LiH³⁺ at a bond length of 0.4 in a magnetic field of 3: a short moment bootstrap, with its complete proof

An electron moves around two fixed nuclei on the z axis: A, of charge 3, at z = −0.2, and B, of charge 1, at z = 0.2. Its distances are a from A, b from B and ρ from the axis. A magnetic field of strength 3 is parallel to z. In the symmetric gauge, and with spin left out, it adds 3²/8 times the squared distance from the axis. E is the lowest level with angular momentum 0 about the z axis. In atomic units, without the constant Coulomb energy between A and B,
  H = −∇²/2 + V, with V = −3/a − 1/b + 9ρ²/8.
A large variational calculation gives a computed E, which guides the searches but is not used in the proofs. The task is to bound E from both sides without a basis set, by a proof that can be checked by hand.

Use the prolate spheroidal coordinates λ = 5(a + b)/2 and μ = 5(a − b)/2, and let p = λ² − μ², so that λ ≥ 1, −1 ≤ μ ≤ 1 and V = 9(1 − μ²)(λ² − 1)/200 − 20λ/p + 10μ/p. The lowest state is unique and has no nodes, so it is a function of λ and μ. With Δ = ∇²,
  |∇λ|² = 25(λ² − 1)/p, |∇μ|² = 25(1 − μ²)/p, ∇λ·∇μ = 0, Δλ = 50λ/p, Δμ = −50μ/p.

Let ψ be the lowest state, ⟨X⟩ the mean of X with weight |ψ|², and g = ∇ ln ψ. For any function f, ⟨f(H − E)⟩ = 0, which after integrating by parts reads
  ⟨f|g|²/2 + f(V − E) − Δf/4⟩ = 0.
For any vector field Y, integrating by parts gives
  ⟨Y·g + div Y/2⟩ = 0,
where div(h∇v) = ∇h·∇v + hΔv. Here Y and ∇f must stay bounded near the charges, have no jumps, and grow at most like a power, so that no boundary term is left. The bootstrap keeps a few of these identities, forgets that they come from a wave function, and allows any probability distribution of the configuration and of g that satisfies them. The bound is the lowest energy of any allowed distribution. An identity that this distribution already satisfies can't improve it alone. One that it violates may not either, if other distributions tie with it. To prove a bound, add the identities with multipliers, so that f and Y become sums. Completing the square in g gives
  ⟨f(V − E) − Δf/4 + div Y/2 − |Y|²/(2f)⟩ ≤ 0, provided that f ≥ 0.
So if the function in these brackets is nowhere negative with E₀ in place of E, then (E − E₀)⟨f⟩ ≥ 0, and E ≥ E₀. “Proved” means that this was verified rigorously for all configurations by Bernstein subdivision. Proved bounds are rounded outwards, the window comes from the printed bounds, and its percentage is rounded up. Limits are for ε → 0⁺, and a vanishing probability can still add to a mean that is large there. The distributions are rounded, so they meet even the kept identities only to within about 3% of their terms.

Each round scans a list of 18 simple identities for single additions, taking each f with its matching Y. It also looks for groups, by adding all the identities up to some degree and, if they gain, dropping the least useful in turn. It sets aside additions that gain too little, are numerically doubtful, or would bring more than 6 new identities or 10 in all. Of the rest it keeps the one with the largest estimate of ln(old gap/new gap)/(n + 1), even if another has a better bound. Here n is the number of identities added, and the gap is to the computed E. Any other additions shown are picked afterwards, and only if their bounds are worse and don't nearly tie. The tests on the distributions also come afterwards, and play no part in the choice.

Start with (1) and (2):
  (1) f = 1: ⟨|g|²⟩/2 + 9⟨(1 − μ²)(λ² − 1)⟩/200 − 20⟨λ/p⟩ + 10⟨μ/p⟩ − E = 0.
  (2) Y = ∇λ: ⟨∇λ·g⟩ + 25⟨λ/p⟩ = 0.
With f = 1 and Y = 1.2∇λ, E ≥ −18 is proved.
The allowed distribution with the lowest energy is about this one (computed), which no wave function has:
  probability 1 at λ = 1/ε + 1, μ = 1 (far away, on the axis, on the side of B), with g = −1.2∇λ
  probability 2.4ε at λ = 1, μ = ε − 1 (at A), with g = −1.2∇λ

Round 1. Some of the candidate identities, tested on this distribution with E = −18:
  (3) Y = ∇μ: ⟨∇μ·g⟩ − 25⟨μ/p⟩ = 0.
    Here the left side is 0 + 30.0 ≈ 30.0.
  (4) Y = μ∇μ: ⟨μ∇μ·g⟩ + 25⟨1/p⟩/2 − 75⟨μ²/p⟩/2 = 0.
    Here the left side is 0 + 15.0 − 45.0 ≈ −30.0.
Adding identities to those kept so far would give (computed):
  (3): E ≥ −8.0
  (4): E ≥ −8.5
  (3) and (4): E ≥ −6.8
Keep (3) and (4). The optimum is near f = 1 and Y = 0.713∇λ + (0.41 − 0.133μ)∇μ.
The search goes on, and adds identities in one more round. A short proof is then sought for each round in turn, from the last back, and this is the latest round that gives one. The best bound proved along the way, by Bernstein subdivision, is E ≥ −6.556, with f = 1 − 0.044λ + 0.004λ² and Y = (0.6656 − 0.06μ²)∇λ + (0.4305 − 0.017λ − 0.181μ + 0.03λμ − 0.028μ²)∇μ.

No short proof is found for E₀ = −6.84, so settle for E₀ = −6.9. Try larger and larger scales for the multipliers, rounding them to whole numbers one at a time and optimizing the rest again. The shortest proof found has f = 32 and Y = 23∇λ + (13 − 4μ)∇μ. Then
  Δf = 0
  div Y = −50(2 − 23λ + 13μ − 6μ²)/p
  |Y|² = 13225(λ² − 1)/p + 25(1 − μ²)(13 − 4μ)²/p
  U = f(V − E₀) − Δf/4 + div Y/2 = (−5(10 + μ − 30μ²) − 65λ + 1.44p(1 − μ²)(λ² − 1) + 220.8p)/p
No term of f is negative, so it remains to show that 2fU ≥ |Y|². Multiply by D = 25(λ² − μ²), which is positive:
  2DU = −2500 − 3250λ − 250μ + 10968λ² − 3468μ² + 72λ⁴ − 72μ⁴ − 72λ⁴μ² + 72λ²μ⁴
  D|Y|² = −225000 − 65000μ + 330625λ² − 95625μ² + 65000μ³ − 10000μ⁴
  N = D(2fU − |Y|²) = 145000 − 104000λ + 57000μ + 20351λ² − 15351μ² − 65000μ³ + 2304λ⁴ + 7696μ⁴ − 2304λ⁴μ² + 2304λ²μ⁴
Put λ = 1 + w and μ = 2v − 1, with 0 ≤ v ≤ 1 and w ≥ 0. Then
  N = 64000 − 285380v − 58690w + 949380v² + 22655w² − 840000v³ + 73728v²w + 36864vw² + 160000v⁴ − 147456v³w + 36864vw³ + 73728v⁴w − 73728v³w² − 36864v²w³ + 9216vw⁴ + 36864v⁴w² − 9216v²w⁴
    = 10(1 − 5v)²(1 − v)(1930 + 27v²) + 5900(1 − 5v)²(1 − v)² + 367(9 − 7w)² + 1556(4 − 3w)²/3 + 3072vw²(1 − v)(8 + 4v + 12w + 3w²) + 73728v²w(1 − v)² + 2(1 − v)³(387 + 20v + 6144v²w²) + 12288vw²(1 − v²)² + 1/3 + 2v + 8v² + 4w² + 124v³ + 3090v⁴ + 6750v⁵
In the final forms, every term is a product of squares and of factors that are nonnegative in the allowed ranges, so N ≥ 0 everywhere, and E ≥ −6.9.

For an upper bound, try ψ = P exp(−S), with S = αλ and P a polynomial. With the parameters optimized (computed), a constant polynomial gives −5.988.
For one more term in it, 11 candidates are tried. The best, and a few of those that do clearly worse, would give:
  μ³: −6.199
  λ²: −5.996
  λμ²: −6.008
  μ: −6.432
Keep μ.
The other 10 are tried for the next term, and are listed in the same way:
  (1 − μ²)(λ² − 1): −6.450
  μ²: −6.482
  λμ²: −6.477
Keep μ².

Take S = 5λ/7 and P = 7 − 3μ + μ². By the variational principle E ≤ ⟨WP² + |∇P|²/2⟩/⟨P²⟩, where ⟨X⟩ is now the mean of X with weight exp(−2S). Here
  W = V + ΔS/2 − |∇S|²/2 = 625/(98p) − 9/200 − 15λ/(7p) + 10μ/p − 625λ²/(98p) + 9λ²/200 + 9μ²/200 − 9λ²μ²/200
  P² = 49 − 42μ + 23μ² − 6μ³ + μ⁴
  |∇P|²/2 = 25(9 − 12μ − 5μ² + 12μ³ − 4μ⁴)/(2p)
The volume element is proportional to λ² − μ², with μ from −1 to 1 and λ from 1 to ∞. Every integrand is then a polynomial times exp(−kλ), and the integrals Aₙ of λⁿ exp(−kλ) obey Aₙ = A₀ + nAₙ₋₁/k.
With the exact means, ⟨P²⟩ ≈ 56.171 and ⟨WP² + |∇P|²/2⟩ ≈ −363.94, which proves E ≤ −6.479.

Together, −6.9 ≤ E ≤ −6.479, a window of 0.421. The continuum starts at 1.5, so the state is bound, and the window is at most 5.3% of its binding energy.